Two strictly correlated electrons in a triple dot

In continuous three-dimensional space, the density ρ is a sum of normalized Gaussians ∝ exp(−a|r − R|²) with centres R on the z axis: weight 0.75 with a = 1 at z = 0, weight 1 with a = 4 at z = 2 and weight 0.25 with a = 2 at z = 4. At distance d the two electrons repel with 1/d. V is the least mean repulsion of any plan, a joint distribution of their positions with density ρ.

Bounds on V are rounded outwards (lower ones down, upper ones up). Percentages come from the printed numbers.

Let s be the distance from the z axis. Each electron has ⟨z⟩ = 1.5, a variance of 2.03 in z, and ⟨s²⟩ = 0.563. The mean d² is at most about 4(2.03 + 0.563), which would need a fixed centre of mass. As 1/d is falling and convex in d², V ≥ 0.310, which misses by 18% of V (in percentages, the best upper bound below stands for V). Independent electrons would repel by 0.800 (uncertified).

Putting them on opposite sides of the axis keeps ρ and maximizes d² = (z − z′)² + (s + s′)², which leaves a transport problem in the half-plane of (z, s). On a mesh, a plan that pairs cells gives an upper bound. A bilinear Kantorovich potential with u(r) + u(r′) ≤ 1/d everywhere gives V ≥ ∫ρu. Both allow for the curvature of 1/d, at most 2/d³, inside the cells, and for the density beyond the mesh.
cells | V ≥ | V ≤ | gap/V | time
18×6 | 0.318 | 0.388 | 18% | 0.2 s
30×10 | 0.3709 | 0.3824 | 3.0% | 0.5 s
48×16 | 0.3776 | 0.3810 | 0.89% | 2 s
72×24 | 0.37917 | 0.38047 | 0.34% | 15 s
108×36 | 0.37970 | 0.38024 | 0.14% | 190 s

Moving the dots, with their shapes fixed (72×24 cells):
centres | V ≥ | V ≤
0, 0.5, 1 | 0.5959 | 0.5986
0, 1, 2 | 0.5215 | 0.5238
0, 3, 6 | 0.2854 | 0.2862

The rest is uncertified, from the finest mesh. For an electron at a given z, the table has the density per unit length, the mean number to its left, its partner's mean position and distance, u on and off the axis, and half the Hartree potential on the axis, which an independent partner would give. Only the potentials' slopes are comparable.
z | per length | number to the left | partner's z | distance | u, s = 0 | u, s = 0.6 | ½v_H
−1 | 0.16 | 0.06 | 1.9 | 3.2 | −0.023 | −0.031 | 0.51
−0.5 | 0.33 | 0.18 | 2.1 | 2.9 | 0.037 | 0.025 | 0.62
0 | 0.42 | 0.38 | 2.2 | 2.6 | 0.109 | 0.091 | 0.70
0.5 | 0.33 | 0.57 | 2.3 | 2.4 | 0.195 | 0.168 | 0.76
1 | 0.18 | 0.69 | 2.6 | 2.4 | 0.271 | 0.249 | 0.86
1.5 | 0.46 | 0.82 | 3.6 | 2.5 | 0.343 | 0.319 | 1.13
2 | 1.14 | 1.25 | −0.2 | 2.7 | 0.356 | 0.326 | 1.38
2.5 | 0.42 | 1.67 | 0.4 | 2.4 | 0.290 | 0.260 | 1.08
3 | 0.05 | 1.75 | 0.9 | 2.4 | 0.204 | 0.179 | 0.74
3.5 | 0.12 | 1.79 | 1.3 | 2.5 | 0.128 | 0.106 | 0.61
4 | 0.20 | 1.87 | 1.5 | 2.7 | 0.055 | 0.038 | 0.54
4.5 | 0.12 | 1.96 | 1.7 | 3.0 | −0.011 | −0.021 | 0.45

The plan has a correlation coefficient of −0.33 along the axis and −0.71 across it. Its mean d² is 7.31, against the limit of 10.4, and d has mean 2.68 and spread 0.36. With 0.69 electrons below z = 1, both lie on one side of it with probability 0.31; the least possible is 0.31, and independence gives 0.55.